Sharing out the kinetic energy in He₂H₃⁶⁺ as a piece of the face-centred cubic lattice

Nuclei 1–5, of charges 1, 1, 2, 1, 2, are fixed at (0,0,0), (1,1,0), (1,2,1), (2,1,1) and (3,2,1), in units of 0.8/√2. An electron in ℝ³, at distances r₁, …, r₅ from them, has H = −½Δ − 1/r₁ − 1/r₂ − 2/r₃ − 1/r₄ − 2/r₅ in atomic units. How well do fragments of fewer than 5 nuclei bound its ground energy E from below?

Bounds are rounded outwards (lower ones down, upper ones up). Gaps, and the percentages of them closed, come from the printed bounds.

The point group is C₁, and no two sites are equivalent. The distances are
site | to 1 | to 2 | to 3 | to 4 | to 5
1 | 0 | 0.8 | 1.39 | 1.39 | 2.12
2 | 0.8 | 0 | 0.8 | 0.8 | 1.39
3 | 1.39 | 0.8 | 0 | 0.8 | 1.13
4 | 1.39 | 0.8 | 0.8 | 0 | 0.8
5 | 2.12 | 1.39 | 1.13 | 0.8 | 0

If H is an average of Hamiltonians with charges on fewer sites, E is at least the average of their ground energies, since H's ground state is a trial state for each of these fragments. Single atoms do best with charge 7 each and the weights 1/7, 1/7, 2/7, 1/7 and 2/7, which gives E ≥ −24.5. For more sites, a search with linear programs picks weights, and charges in steps of 0.5. Beyond pairs it skips some sets of sites, favouring the most spread out. Pairs are certified in spheroidal coordinates, larger fragments by Birman–Schwinger.

With nearest-neighbour pairs:
−½Δ − 5/r₁ − 2/r₂ (sites 0.8 apart) ≥ −15.05, weight 1/5
−½Δ − 2/r₂ − 5/r₃ (sites 0.8 apart) ≥ −15.05, weight 3/10
−½Δ − 5/r₃ − 2/r₄ (sites 0.8 apart) ≥ −15.05, weight 1/10
−½Δ − 2/r₄ − 5/r₅ (sites 0.8 apart) ≥ −15.05, weight 2/5
The charges add up: (1/5)(5) = 1 on {1}; (1/5)(2) + (3/10)(2) = 1 on {2}; (3/10)(5) + (1/10)(5) = 2 on {3}; (1/10)(2) + (2/5)(2) = 1 on {4}; (2/5)(5) = 2 on {5}. So E ≥ −(1/5)(15.05) − (3/10)(15.05) − (1/10)(15.05) − (2/5)(15.05) ≥ −15.05.

With all pairs:
−½Δ − 3.5/r₁ − 3.5/r₃ (sites 1.39 apart) ≥ −8.99, weight 1/7
−½Δ − 3.5/r₁ − 3.5/r₄ (sites 1.39 apart) ≥ −8.99, weight 1/7
−½Δ − 3.5/r₂ − 3.5/r₅ (sites 1.39 apart) ≥ −8.99, weight 2/7
−½Δ − 3.5/r₃ − 3.5/r₄ (sites 0.8 apart) ≥ −11.54, weight 1/7
−½Δ − 3.5/r₃ − 3.5/r₅ (sites 1.13 apart) ≥ −9.80, weight 2/7
The charges add up: (1/7)(3.5) + (1/7)(3.5) = 1 on {1}; (2/7)(3.5) = 1 on {2}; (1/7)(3.5) + (1/7)(3.5) + (2/7)(3.5) = 2 on {3}; (1/7)(3.5) + (1/7)(3.5) = 1 on {4}; (2/7)(3.5) + (2/7)(3.5) = 2 on {5}. So E ≥ −(1/7)(8.99) − (1/7)(8.99) − (2/7)(8.99) − (1/7)(11.54) − (2/7)(9.80) ≥ −9.59.

With triples:
−½Δ − 1.5/r₁ − 2/r₃ − 2.5/r₄ (sites 1.39, 1.39, 0.8 apart) ≥ −7.07, weight 23/90
−½Δ − 2/r₁ − 2/r₃ − 2.5/r₄ ≥ −7.47, weight 1/45
−½Δ − 2.5/r₁ − 2.5/r₃ − 2.5/r₅ (sites 1.39, 2.12, 1.13 apart) ≥ −7.49, weight 7/90
−½Δ − 2.5/r₁ − 2/r₄ − 2/r₅ (sites 1.39, 2.12, 0.8 apart) ≥ −6.46, weight 1/9
−½Δ − 3/r₁ − 2.5/r₄ − 2.5/r₅ ≥ −8.77, weight 1/30
−½Δ − 2/r₂ − 2.5/r₃ − 3/r₅ (sites 0.8, 1.39, 1.13 apart) ≥ −8.95, weight 1/2
The charges add up: (23/90)(1.5) + (1/45)(2) + (7/90)(2.5) + (1/9)(2.5) + (1/30)(3) = 1 on {1}; (1/2)(2) = 1 on {2}; (23/90)(2) + (1/45)(2) + (7/90)(2.5) + (1/2)(2.5) = 2 on {3}; (23/90)(2.5) + (1/45)(2.5) + (1/9)(2) + (1/30)(2.5) = 1 on {4}; (7/90)(2.5) + (1/9)(2) + (1/30)(2.5) + (1/2)(3) = 2 on {5}. So E ≥ −(23/90)(7.07) − (1/45)(7.47) − (7/90)(7.49) − (1/9)(6.46) − (1/30)(8.77) − (1/2)(8.95) ≥ −8.05.

With quadruples:
−½Δ − 0.5/r₁ − 2/r₂ − 2/r₃ − 2.5/r₅ (sites 0.8, 1.39, 2.12, 0.8, 1.39, 1.13 apart) ≥ −7.65, weight 1/2
−½Δ − 1.5/r₁ − 2/r₃ − 2/r₄ − 1.5/r₅ (sites 1.39, 1.39, 2.12, 0.8, 1.13, 0.8 apart) ≥ −7.70, weight 1/2
The charges add up: (1/2)(0.5) + (1/2)(1.5) = 1 on {1}; (1/2)(2) = 1 on {2}; (1/2)(2) + (1/2)(2) = 2 on {3}; (1/2)(2) = 1 on {4}; (1/2)(2.5) + (1/2)(1.5) = 2 on {5}. So E ≥ −(1/2)(7.65) − (1/2)(7.70) ≥ −7.68.

All 5 nuclei together, with 8 Sturmian shells each, give −7.445 ≤ E ≤ −7.413 in 1.7 s. Gaps are measured from −7.413.
fragments | site sets tried | lower | gap/(−E) | previous gap closed | added time
atoms | 5 | −24.5 | 231% | – | –
nearest-neighbour pairs | 5 | −15.05 | 103% | 55% | 0.6 s
all pairs | 10 | −9.59 | 29% | 71% | 0.3 s
triples | 7 | −8.05 | 8.6% | 71% | 15 s
quadruples | 4 | −7.68 | 3.6% | 58% | 20 s

By weight, the chosen pairs are 1.23 apart, against 1.14 over all 10 pairs. Searching again without one pair takes −9.59 to −10.57 for {3,5}, −9.90 for {2,5}, −9.71 for {1,3}, −9.71 for {3,4} and −9.67 for {1,4}. The pair bound lets each fragment choose its own state, with these uncertified moments:
state | ⟨−½Δ⟩ | ⟨1/r⟩ at 1 | ⟨1/r⟩ at 2 | ⟨1/r⟩ at 3 | ⟨1/r⟩ at 4 | ⟨1/r⟩ at 5
{1,3}, charges 3.5, 3.5 | 5.39 | 2.05 | – | 2.05 | – | –
{1,4}, charges 3.5, 3.5 | 5.39 | 2.05 | – | – | 2.05 | –
{2,5}, charges 3.5, 3.5 | 5.39 | – | 2.05 | – | – | 2.05
{3,4}, charges 3.5, 3.5 | 6.01 | – | – | 2.51 | 2.51 | –
{3,5}, charges 3.5, 3.5 | 5.37 | – | – | 2.17 | – | 2.17
all 5 | 2.5 | 0.744 | 1.35 | 1.85 | 1.62 | 1.28
On average they pay 5.47 of kinetic energy for 15.1 of attraction, where the real state pays 2.5 for 9.9.

The nuclei repel by at least 18.08, so the −15.05 from nearest-neighbour pairs, unlike the atoms' bound, puts this geometry above −2, the energy of He⁺ and 4 distant bare nuclei.